Lehmann's bounds on two ¹A₁ levels of LiHe₂⁵⁺ (isosceles triangle with apex angle 90°, R = 2 bohr)

Two electrons move in the continuum around fixed nuclei: He(1) and He(2) are each a distance R from Li, at an angle of 90°, where R = 2. In atomic units Ĥ = h₁ + h₂ + 1/r₁₂, with h = −∇²/2 − 2/r_He(1) − 3/r_Li − 2/r_He(2). Energies omit the nuclear repulsion, 2·6/2 + 4/2.828 ≈ 7.414. The point group is C2v, with He(1) at (0, 1.41, −0.61), Li at (0, 0, 0.81) and He(2) at (0, −1.41, −0.61). In the sector ¹A₁ (totally symmetric), the levels are E₀ ≤ E₁ ≤ …, with each multiplet counted once. Enclose the lowest few together.

Energy bounds are rounded outwards (lower ones and ρ down, upper ones up), and certified gaps are rounded up. The height above E₀ and its percentage come from the printed bounds.

The states of h below −1.15 are counted by the eigenvalues above 1 of its Birman–Schwinger kernel. Expanding that in 1950 Sturmians, with a bound on the rest, shows that eigenvalue number 29 is at most 0.977, so there are only 28: 12×a₁ + 7×b₂ + 6×b₁ + 3×a₂. Gaussian orbitals |i⟩ approximate those, and 4×a₁ + 2×b₁ + 3×b₂ + a₂ more allow for correlation. Bounds on their residuals prove h ≥ Σ eᵢ|i⟩⟨i| − 1.15(1 − P), where P projects on all 38. These are the main ones used below, with their radius about the centre of charge, their mean inverse distance from each kind of centre (which shows where they sit) and their e:

orbital | √⟨r²⟩ | ⟨1/r_He(1)⟩ | ⟨1/r_Li⟩ | e
1a₁ | 0.964 | 0.51 | 2.98 | −6.525
2a₁ | 1.54 | 1.12 | 0.65 | −4.318
3a₁ | 1.6 | 0.71 | 0.78 | −2.860
4a₁ | 2.0 | 0.50 | 0.88 | −2.548
5a₁ | 2.1 | 0.53 | 0.57 | −2.361
6a₁ | 2.7 | 0.44 | 0.48 | −1.974

Without repulsion a configuration has its bare energy, the sum of its e. A state with an electron outside P is only known to lie above −6.525 − 1.15 = −7.675, a ceiling on every bound from these orbitals. Bazley's projection restores part of the repulsion: by Cauchy–Schwarz, 1/r₁₂ is at least the operator that is (Q r₁₂ Q)⁻¹ on a set Q of configurations and 0 elsewhere, so that replacement lowers every level.

Alone in Q, a configuration is lifted by 1/⟨r₁₂⟩, which is less than its true ⟨1/r₁₂⟩, while the others stay at their bare energies. The lowest few are:

sector | configuration | bare | ⟨r₁₂⟩ | bare + 1/⟨r₁₂⟩ | ⟨1/r₁₂⟩
¹A₁ | (1a₁)² | −6.525 − 6.525 = −13.050 | 0.7402 | −11.70 | 1.86
¹A₁ | 1a₁ 2a₁ | −6.525 − 4.318 = −10.843 | 1.899 | −10.32 | 0.653
¹A₁ | 1a₁ 3a₁ | −6.525 − 2.860 = −9.385 | 1.674 | −8.79 | 0.807
¹A₁ | 1a₁ 4a₁ | −6.525 − 2.548 = −9.073 | 1.820 | −8.52 | 0.793
¹A₁ | 1a₁ 5a₁ | −6.525 − 2.361 = −8.886 | 2.256 | −8.44 | 0.588
¹A₁ | (2a₁)² | −4.318 − 4.318 = −8.636 | 1.849 | −8.10 | 0.806
¹A₁ | 1a₁ 6a₁ | −6.525 − 1.974 = −8.499 | 2.686 | −8.13 | 0.468

That projection supplies a ρ ≤ Eₙ. Take the lowest n Ritz functions ψ of K correlated Gaussians, with upper bounds λ and residuals r = (Ĥ − λ)ψ. If their matrix of (Ĥ − x)(Ĥ − ρ) has k negative eigenvalues, then at least k levels lie between x and ρ, so Eₙ₋ₖ > x. That is Lehmann's bound. Even with half its kinetic energy, h is certified to stay above −12.9. So with T the electrons' kinetic energy and any s > 0, Ĥ + c ≥ (T + s)/2 for c = 25.8 + s/2. Dividing the product by Ĥ + c gives a weighted bound, in which (ρ + c)μ takes the place of ‖r‖² when x is near λ, for a certified μ ≥ 2⟨r|(T + s)⁻¹|r⟩. For comparison, "one by one" estimates the gap from applying that to single functions from the top down, each taking as its ρ the better of the result for the level above and Bazley's bound on it.

¹A₁ has 16·17/2 (a₁⊗a₁) + 10·11/2 (b₂⊗b₂) + 8·9/2 (b₁⊗b₁) + 4·5/2 (a₂⊗a₂) = 237 configurations. With Q made from the lowest orbitals:

orbitals | size of Q | E₀ ≥ | E₁ ≥ | E₂ ≥
1 | 1 | −11.700 | −10.843 | −9.385
2 | 3 | −11.681 | −10.294 | −9.385
3 | 4 | −11.681 | −10.290 | −9.385
4 | 5 | −11.679 | −10.290 | −9.385
6 | 10 | −11.672 | −10.277 | −9.073
9 | 20 | −11.634 | −10.260 | −8.764
13 | 38 | −11.629 | −10.255 | −8.762
28 | 133 | −11.613 | −10.249 | −8.745
33 | 184 | −11.602 | −10.246 | −8.729
38 | 237 | −11.499 | −10.229 | −8.718

Take n = 2, ρ = −8.718, s = 5 and c = 28.3. In brackets is each Ritz value's gap to its weighted lower bound, with both rounded outwards:

K | λ₀ | λ₁ | seconds
8 | −11.285 (1.029) | −10.100 (1.988) | 0.6
16 | −11.343 (0.180) | −10.168 (0.448) | 1.1
32 | −11.353 (0.026) | −10.182 (0.109) | 2.1
64 | −11.3544 (0.0037) | −10.186 (0.012) | 5.7
128 | −11.35457 (0.00034) | −10.1868 (0.0013) | 20
256 | −11.354592 (0.000032) | −10.18686 (0.00013) | 86

At K = 256, the certified gaps compare with the estimates from the matrix's diagonal alone:

level | ‖r‖²/(ρ − λ) | unweighted gap | μ(ρ + c)/(ρ − λ) | weighted gap | one by one
E₀ | 0.437/2.636592 ≈ 0.17 | 0.17 | 4.20×10⁻⁶·19.582/2.636592 ≈ 3.1×10⁻⁵ | 0.000032 | 6.5×10⁻⁵
E₁ | 0.415/1.46886 ≈ 0.28 | 0.29 | 9.44×10⁻⁶·19.582/1.46886 ≈ 0.00013 | 0.00013 | 0.00013

level | leading configurations (uncertified) | best enclosure | height above E₀
E₀ | (1a₁)² 94% | [−11.354624, −11.354592] | —
E₁ | 1a₁ 2a₁ 94% | [−10.18699, −10.18686] | [1.167602, 1.167764] (±0.0069%)